Casimir inequalities for the spin-(½, 2) Heisenberg sawtooth chain

Each cell n ∈ ℤ has spins aₙ and bₙ of lengths ½ and 2 (ħ = 1), and

H = Σₙ [4 (aₙ·bₙ + bₙ·aₙ₊₁) + aₙ·aₙ₊₁].

Bound the ground-state energy per cell, e, in exact rationals by adding angular momenta.

Bounds and percentage ranges are rounded outwards (lower ends down, upper ends up), but a fraction's decimal after ≈ is rounded to the nearest. The gap and percentages come from the printed bounds.

Averaged over n, let x = ⟨aₙ·bₙ + bₙ·aₙ₊₁⟩/2 and y = ⟨aₙ·aₙ₊₁⟩, so that e = 8x + y. A block here is two groups of spins, with one coupling inside each and one between them. The pairs in a group of total length A add up to [A(A + 1) − Σs(s + 1)]/2, and groups of lengths A ≥ B have a scalar product in [−B(A + 1), AB]. A block's lowest level, averaged over its images under the lattice's symmetries, is a linear inequality on the means, and a linear program combines these.

Single bonds give x ≥ −3/2 and y ≥ −3/4, so e ≥ −12 − 3/4 = −51/4 = −12.75.

Blocks of three spins:
- a₂·(b₁ + b₂) ≥ −½×(4 + 1), so x ≥ −5/4 (the last optimum had −3/2).
- With a₁ + a₂ of length 0 or 1, b₁·(a₁ + a₂) + 3 a₁·a₂ is at least 0 − 9/4 = −9/4 or −3 + 3/4 = −9/4, so 2x + 3y ≥ −9/4 (was −21/4).
Then e = (22/3)x + (1/3)(2x + 3y) ≥ −55/6 − 3/4 = −119/12 ≈ −9.9167. An optimal point is x = −5/4, y = 1/12. Such blocks of four, five or six gain nothing in x and y alone.

Bring in the uncoupled p = ⟨bₙ·bₙ₊₁⟩ and q = ⟨aₙ·bₙ₊₁ + bₙ·aₙ₊₂⟩/2, which must cancel in the end:
- With a₁ + b₁ + b₂ of length ½, 3/2, 5/2, 7/2 or 9/2, 9 a₂·(a₁ + b₁ + b₂) + a₁·b₁ + a₁·b₂ + b₁·b₂ is at least −51/4, −63/4, −71/4, −75/4 or −75/4, so 19x + 9y + p + q ≥ −75/4.
- With a₁ + b₁ of length 3/2 or 5/2, −5 b₂·(a₁ + b₁) + 4 a₁·b₁ is at least −15 − 6 = −21 or −25 + 4 = −21, so 4x − 5p − 5q ≥ −21.
Then e = (29/5)x + (1/9)(19x + 9y + p + q) + (1/45)(4x − 5p − 5q) ≥ −29/4 − 25/12 − 7/15 = −49/5 = −9.8. An optimal point is x = −5/4, y = 1/5, p = 4, q = −4/5.

Bring in the uncoupled r = ⟨bₙ·bₙ₊₂⟩, which must cancel in the end:
- With b₁ + b₂ of length 0, 1, 2, 3 or 4, 8 a₂·(b₁ + b₂) + b₁·b₂ is at least −6, −13, −15, −16 or −16, so 16x + p ≥ −16.
- With b₁ + a₂ + b₂ of length ½, 3/2, 5/2, 7/2 or 9/2, −7 b₃·(b₁ + a₂ + b₂) + 4 (b₁·a₂ + b₁·b₂ + a₂·b₂) is at least −31, −39, −43, −43 or −39, so 8x − 3p − 7q − 7r ≥ −43.
- With b₁ + b₃ of length 0, 1, 2, 3 or 4, −2 b₂·(b₁ + b₃) + b₁·b₃ is at least −6, −9, −11, −12 or −12, so −4p + r ≥ −12.
Then e = (1/9)(19x + 9y + p + q) + (58/161)(16x + p) + (1/828)(4x − 5p − 5q) + (29/1932)(8x − 3p − 7q − 7r) + (29/276)(−4p + r) ≥ −25/12 − 928/161 − 7/276 − 1247/1932 − 29/23 = −2699/276 ≈ −9.7790. An optimal point is x = −86/69, y = 53/276, p = 272/69, q = −17/23, r = 260/69.

All two-group blocks of up to six among seven consecutive spins (ordered a₁, b₁, a₂, …), with 9 unknowns, give e ≥ −9.7730 from 6 inequalities, a separate certificate that is not printed. The uncoupled p, q and r were picked with hindsight, by trying subsets of the means in this program's certificate.

From above, take products of blocks in which two groups at full length are coupled to their least total spin. The projection theorem gives the moments, and a bond between blocks has their product. Periods of 1, 2, 3 and 4 cells were searched.
- Single spins, repeated every cell: point a₁ up and b₁ down. Then x = −1 and y = 1/4, so e ≤ −31/4 = −7.75.
- Pairs, repeated every cell: couple b₁ with a₁ to total spin 3/2, pointing up, so that ⟨a₁·b₁⟩ = −3/2, ⟨bᶻ₁⟩ = 9/5 and ⟨aᶻ₁⟩ = −3/10. Then x = (−3/2 − 27/50)/2 = −51/50 and y = 9/100, so e ≤ −807/100 = −8.07.
- Up to five spins, repeated every two cells: couple b₁ + b₂ (spin 4) with a₁ + a₂ (spin 1) to total spin 3, pointing up, so that, for example, ⟨a₁·b₁⟩ = −5/4, ⟨bᶻ₁⟩ = 15/8 and ⟨aᶻ₁⟩ = −3/8. Then x = (−3×5/4 − 45/64)/4 = −285/256 and y = (1/4 + 9/64)/2 = 25/128, so e ≤ −1115/128 ≈ −8.7109.

Numerically, locally translation-invariant density matrices on 7 spins certify e ≥ −9.69354 (2 s for the best cluster tried), and a matrix-product state of bond dimension 16 certifies e ≤ −9.69274 (0.7 s). The gap between the rational bounds −9.7730 (from all two-group blocks) and −1115/128 is 1.06, about 11% of |e| ≈ 9.69274. By the numerical bounds, the rational lower bound's own error is 7 to 8% of that gap.

The matrix-product state has x = −1.2369, y = 0.2024, p = 3.8010, q = −0.7680 and r = 3.5860 (uncertified). Its excess over −2699/276 is the sum of each inequality's slack times its multiplier:

inequality | slack | multiplier | product
19x + 9y + p + q ≥ −75/4 | 0.1035 | 1/9 | 0.0115
16x + p ≥ −16 | 0.0106 | 58/161 | 0.0038
4x − 5p − 5q ≥ −21 | 0.8874 | 1/828 | 0.0011
8x − 3p − 7q − 7r ≥ −43 | 1.9758 | 29/1932 | 0.0297
−4p + r ≥ −12 | 0.3820 | 29/276 | 0.0401

These products, from the rounded means, add up to 0.0862.

With coupling J on the y bonds, e = 8x + Jy. Keep to coupled pairs. Other blocks then matter too:
- a₂·(a₁ + a₃) ≥ −½×(1 + 1), so y ≥ −1/2.

J | optimal x, y | e ≥
0 to 12 | −5/4, 1/12 | −10 + (1/12)J
12 to 16 | −3/8, −1/2 | −3 − (1/2)J